A waveguide of width 5 with one bulge

x | 0 | 6 | 12 | 13 | 16 | 18
ceiling | 5 | 9 | 8 | 11 | 10 | 7
floor | 0 | 1 | 0 | 1 | 2 | 2

Two hard walls run straight between these heights, and level beyond them. Bound the eigenvalues λₙ of −∇² below the continuum.

Bounds are rounded outwards (lower ones down, upper ones up), and all levels with the potential V are rounded down. Gaps and percentages come from the printed numbers, and those over 300% keep two significant digits.

The continuum's edge is π²/25 = 0.3947842. A cross-section of width w costs at least V = π²/w², so the lowest level of −f″ + Vf is a lower bound. Trial states f(x) times the local transverse ground state instead see W = V + (π²(a² + ab + b²)/3 + (a − b)²/4)/w², where a and b are the floor's and ceiling's slopes. So every level of −f″ + Wf is an upper bound (Born–Huang).

x | w | a, b | Ww²
0 to 6 | 5 to 8 | 1/6, 2/3 | 43π²/36 + 1/16 = 11.85
6 to 12 | 8 | −1/6, −1/6 | 37π²/36 = 10.14
12 to 13 | 8 to 10 | 1, 3 | 16π²/3 + 1 = 53.64
13 to 16 | 10 to 8 | 1/3, −1/3 | 28π²/27 + 1/9 = 10.35
16 to 18 | 8 to 5 | 0, −3/2 | 7π²/4 + 9/16 = 17.83

At the energy edge − κ², the solution that decays on the left starts with f′/f = κ. By Sturm, a level lies lower exactly if f has a node or ends with f′/f < −κ. In unit steps, integrate with each step's least V at κ = 0.48, and with its largest W at κ = 0.39. The integration carries unrounded values.

to x | w there | least V | f′/f | largest W | f′/f
1 | 11/2 | 0.326 | 0.435 | 0.474 | 0.444
2 | 6 | 0.274 | 0.381 | 0.392 | 0.412
3 | 13/2 | 0.234 | 0.327 | 0.329 | 0.354
4 | 7 | 0.201 | 0.275 | 0.281 | 0.290
5 | 15/2 | 0.175 | 0.224 | 0.242 | 0.224
6 | 8 | 0.154 | 0.175 | 0.211 | 0.156
7 | 8 | 0.154 | 0.140 | 0.158 | 0.060
8 | 8 | 0.154 | 0.114 | 0.158 | −0.025
9 | 8 | 0.154 | 0.093 | 0.158 | −0.115
10 | 8 | 0.154 | 0.076 | 0.158 | −0.228
11 | 8 | 0.154 | 0.061 | 0.158 | −0.411
12 | 8 | 0.154 | 0.048 | 0.158 | −0.863
13 | 10 | 0.099 | −0.018 | 0.838 | −1.320
14 | 28/3 | 0.099 | −0.087 | 0.119 | node
15 | 26/3 | 0.113 | −0.153 | 0.138 | –
16 | 8 | 0.131 | −0.220 | 0.162 | –
17 | 13/2 | 0.154 | −0.296 | 0.422 | –
18 | 5 | 0.234 | −0.321 | 0.713 | –

The first ends above −0.48 with no node, so no level is below 0.1643. The second has a node, so λ₁ ≤ 0.2427. These and finer steps give these levels, where with V only the first is a bound:

step | levels with V | with W
1 | 0.1667, 0.2468, 0.3557 | 0.2339, 0.3562
1/4 | 0.1724, 0.2555, 0.3659 | 0.2267, 0.3303
1/32 | 0.1742, 0.2583, 0.3690 | 0.2246, 0.3237

Cutting off a lead 1.5 widths down with a Robin wall of coefficient κ leaves a tail that costs at least its threshold minus κ². So λₙ is at least the smaller of that and the cut region's n-th level, which finite elements bound by Lehmann–Goerisch. The same functions, with tails that decay at the rate κ, give upper bounds. Binding is the edge minus the upper bound.

n | κ | lower | upper | binding/edge | gap/binding
1 | 0.4462 | 0.195632 | 0.195634 | 50.4% | 0.0010%
2 | 0.3279 | 0.287197 | 0.287200 | 27.3% | 0.0028%
3 | 0.08183 | 0.388079 | 0.388085 | 1.70% | 0.090%

Neumann cuts at x = 0 and 18 leave level 4 at or above 0.5025, so exactly three levels lie below the edge. Of the binding energies of the first three, in steps of 1/32, V gives 111%, 127% and 380%, and W gives 85%, 66% and nothing.